Ground state of 10 particles with the inverse-cube repulsion 1/r³ in a hard-walled disc

10 identical classical particles are confined to the disc ρ ≤ 1 in 2 dimensions. Each of the 45 pairs adds v = 1/r³, with r the straight-line distance. Enclose the lowest energy E₀ over all configurations.

Bounds, including the cost of any other n, are rounded outwards (lower ones down, upper ones up). Gaps come from the printed bounds.

The tangent in r² at r = 1.49 gives v ≥ 0.75575 − 0.20425r² (rounded outwards). All points lie in a ball of squared radius 1, so Σ_pairs r² ≤ 100, and E₀ ≥ 13.5. A regular 10-gon at ρ = 1 has the distances 0.618, 1.176, 1.618, 1.902, 2. Unrounded, they give v = 4.236, 0.6155, 0.2361, 0.1453, 0.1250, so E₀ ≤ 52.96.

The best of 600 numerical descents (9 mirror lines), with its particles grouped by ρ, and with distances and energies from the unrounded positions:
particles | ρ | azimuths φ (°) | nearest r | Σv within
1 | 0 | – | 1 | 0
9 | 1 | 0 40 80 120 160 200 240 280 320 | 0.684 | 35.26471
Pairs between rows add 9.00000. The total, verified and rounded up, gives E₀ ≤ 44.2648.

Let K(x, x′) = Σ_m K_m(ρ, ρ′) cos m(φ − φ′). If each K_m is a positive semidefinite form in a few functions of ρ, then Σ_ij K, with i = j included, is a sum of squares. Subtracting it and sharing the one-body terms among the pairs gives E₀ ≥ 45 min [v − 2K(x, x′) + W(x) + W(x′)] with W = −K(x, x)/9. With functions adapted to the trial configuration above, a semidefinite program picks K at sampled positions, and the minimum is then bounded rigorously on small cells that cover all positions. Its dual, the relaxed optimum, is a pair distribution that no configuration need have. The table gives its (uncertified) particle count and mean ρ in zones cut midway between the rows above, omitting zones with under 0.01 and merging neighbours whose means nearly coincide. Gaps are relative to 10a|v′(a)| = 93.7, with a = 0.684 the median nearest distance.
functions for m = 0, 1, … | relaxed optimum | lower bound | gap | seconds
3 1 1 | 10 at 1 | 22.6 | 23% | 4.9
3 2 1 1 1 | 1 at ≈0, 9 at 1 | 38.02 | 6.7% | 5.2
4 3 2 2 2 1 1 1 | 1 at ≈0, 9 at 1 | 44.2537 | 0.012% | 5.6

A harmonic costs nothing on a thin ring where its own sum vanishes. On the trial's largest row, the unrounded angles give Σ_ij cos m(φ − φ′) = 0 for m = 1 to 7. Most of the best kernel's gap of 0.0111 is lost in passing from sampled positions to whole cells.

The number n of particles with ρ < 0.5 is 1 in the trial and 1 in the best kernel's relaxed optimum. Once n is fixed, pairs with two, one or no particles there can have separate minima. For n = 1 a new kernel gives 9 × 0.863444 + 36 × 1.0134653 ≥ 44.2557. One more kernel is made for n = 0 and one for n = 2 to 10 together (15 s in all), and each n takes the best bound from any kernel, the earlier ones included:
n | E, at least
0 | 48.8656
1 | 44.2557
2 | 45.8283
3 | 49.1297
4 to 10 | 52.8858
Every ground state thus has n = 1, and any other n costs at least 1.5 more. In all, 44.2557 ≤ E₀ ≤ 44.2648, a gap of 0.0097% against the tangent's 33%.